Rydberg blockade on a ring of 13, at detuning Δ = 0

13 atoms are numbered around a ring, and neighbours are blockaded. No such pair may be doubly excited. In units of half the Rabi frequency, H = −Σ σˣᵢ − Δk on the allowed configurations, where k counts excited atoms and Δ = 0. Bound the lowest energy E₀.

Bounds, including those on Hψ/ψ, ⟨k⟩ and the cliques' levels, are rounded outwards (lower ones down, upper ones up). Widths come from the printed bounds.

Keeping the blockade only inside the cliques {1,13}, {2}, {3,4}, {5,6}, {7,8}, {9,10}, {11,12} enlarges the space, which can only lower the energy. Each clique is then a superatom whose drive grows as √size, with lowest level −√2 > −1.415 and −√1 = −1, so E₀ ≥ −6×1.415 − 1 = −9.49.

Off-diagonal elements are ≤ 0, so E₀ ≥ min Hψ/ψ for any ψ > 0 (Barta). The N(k) configurations with k excitations leave at most F(k) atoms free to be excited. Take ψ = 0.68ᵏ. Then Hψ/ψ (last column) is lowest for an excited set that leaves the most free:
k | N | such a set | its free atoms | F | −k/0.68 − 0.68F ≥
0 | 1 | {} | {1…13} | 13 | −8.84
1 | 13 | {1} | {3…12} | 10 | −8.28
2 | 65 | {1,3} | {5…12} | 8 | −8.39
3 | 156 | {1,3,5} | {7…12} | 6 | −8.5
4 | 182 | {1,3,5,7} | {9,10,11,12} | 4 | −8.61
5 | 91 | {1,3,5,7,9} | {11,12} | 2 | −8.72
6 | 13 | {1,3,5,7,9,11} | {} | 0 | −8.83
So this ψ gives E₀ ≥ −8.84. From above, ψ = 0.65ᵏ weights the rows by N×0.4225ᵏ ≈ 1, 5.49, 11.6, 11.8, 5.80, 1.23, 0.0739. The unrounded weights give ⟨k⟩ ≥ 2.536, so E₀ ≤ −(2/0.65)⟨k⟩ ≤ −7.80.

Now let ψ be any function of k. Barta gives E₀ ≥ −8.5 if every ratio r(k) = ψ(k+1)/ψ(k) has F(k)r(k) ≤ 8.5 − k/r(k−1). Rounding each down:
  r(0) = 8.5/13 → 0.653
  r(1) = (8.5 − 1/0.653)/10 → 0.696
  r(2) = (8.5 − 2/0.696)/8 → 0.703
  r(3) = (8.5 − 3/0.703)/6 → 0.705
  r(4) = (8.5 − 4/0.705)/4 → 0.706
  r(5) = (8.5 − 5/0.706)/2 → 0.708
and finally 8.5 − 6/0.708 ≈ 0.025 ≥ 0. This is a tridiagonal eigenproblem with squared off-diagonals (k+1)F(k) = 13, 20, 24, 24, 20, 12. Rayleigh's upper bound replaces F(k) by its mean (k+1)N(k+1)/N(k), giving 13, 2²×65/13 ≈ 20.0, 3²×156/65 ≈ 21.6, 4²×182/156 ≈ 18.7, 5²×91/182 ≈ 12.5, 6²×13/91 ≈ 5.14.

Barta's and Rayleigh's bounds, each optimized separately, with parameters counted after symmetry and widths relative to the 7.8461 that driving provably gains:
  ψ(k), from the two tridiagonal eigenvalues (6 parameters): [−8.4966, −7.8131], 8.7%
  × a factor per free atom (7 parameters): [−7.9351, −7.8435], 1.2%
  eigenvector (all 521 configurations): [−7.8462, −7.8461]

Elsewhere ψ(k) gives [−2.83, −2.80] at Δ = −4, [−16.40, −14.88] at Δ = 2 and [−120.60, −120.25] at Δ = 20. For large Δ the ends approach −6Δ − 12/Δ and −6Δ − 5.14/Δ.